Delsarte–Yudin bounds for 42 particles on the sphere S³ with the attractive–repulsive power law r⁴ − 2r³

N = 42 classical particles lie on the unit sphere in ℝ⁴, and r is the chord between two. The energy E sums r⁴ − 2r³ over all 861 pairs, and E₀ is its minimum. Particles may coincide.

Bounds are rounded outwards (lower ones down, upper ones up). Gaps and the slack on the trial come from the printed bounds.

Write r⁴ − 2r³ as f(t), with t = x·y = 1 − r²/2. The zonal polynomials of S³ are P₁ = t, P₂ = (4t² − 1)/3, P₃ = 2t³ − t, P₄ = (16t⁴ − 12t² + 1)/5, P₅ = (16t⁵ − 16t³ + 3t)/3, … By the addition theorem, each structure factor S_k = 1 + (1/21) Σ_pairs P_k(t) is a sum of squares. For h = Σ c_k P_k,
E = 882 c₀ − 21 h(1) + Σ_pairs (f − h) + 21 Σ_(k≥1) c_k S_k,
so E₀ ≥ 882 c₀ − 21 h(1) if h ≤ f and c₁, c₂, … ≥ 0. Numerically f = −1.21 + 0.278 P₁ + 1.31 P₂ − 0.232 P₃ − 0.0724 P₄ − 0.0306 P₅ − 0.0154 P₆ + … The negative P₃ term rules out h = f.

Linear programs find h, and interval arithmetic proves h ≤ f. The dual optimum (uncertified) gives a particle w partners at each contact point t, and its first negative S_k shows the least degree worth trying next.
degree | t (w) with w ≥ 0.01 | f(t) | lower bound | next S_k ≤ −0.002 (k ≤ 20) | seconds
1 | −0.024 (41) | −1.667 | −1436 | S₂ = −13 | 0.06
2 | −0.25 (33.6), 1 (7.4) | −1.656, 0 | −1168.258 | – | 0.06

The best of 300 descents puts the particles on 5 sites, to within r = 0.02: 2 sites holding 9 and 3 sites holding 8. Pairs of sites lie at t = −0.267 (×3), −0.245 (×6), −0.227 (×1). Its S_k start 0.071, 0.019, 16, 11, 2.7, 9.4. Its verified energy gives −1168.258 ≤ E₀ ≤ −1167.419. Random positions average −1040.6, so the correlation energy (the amount that the upper bound saves) is 126.8. Relative to the correlation energy, the gap is 212% at degree 1 and 0.66% at 2.

A short certificate is exactly
h = −1.32457 + 0.2219 P₁ + 1.1026 P₂,
with h ≤ f proved on 22 subintervals. It has h(1) = −0.00007 against f(1) = 0, so E₀ ≥ −1168.270. Its slack on the trial is 0.851. From unrounded values, the S_k supply 90.9% of that, including S₁ (38.7%) and S₂ (52.2%). The table shares out the rest, assigning the trial's pairs to the nearest local minimum of f − h.
t | P₁, P₂ | f | h | pairs | share of slack
−0.25 | −0.25, −0.25 | −1.65569 | −1.65570 | 705 | 7.8%
1 | 1, 1 | 0 | −0.00007 | 156 | 1.3%

The same h gives E₀ ≥ −0.662285N² + 0.000035N for every N.
N | lower | trial's sites × occupancy | upper
40 | −1059.6546 | 5×8 | −1059.6442
41 | −1113.300 | 1×9 + 4×8 | −1112.725
42 | −1168.270 | 2×9 + 3×8 | −1167.419
43 | −1224.564 | 3×9 + 2×8 | −1223.720
44 | −1282.183 | 4×9 + 1×8 | −1281.621

Must particles come close? If all pairs have r ≥ r₀, h ≤ f is only needed there, and degree 20 gives E ≥ −1168.162 for r₀ = 0.02, E ≥ −1167.681 for r₀ = 0.05 and E ≥ −1166.09 for r₀ = 0.1. The last exceeds the upper bound, so every ground state has a pair with r < 0.1.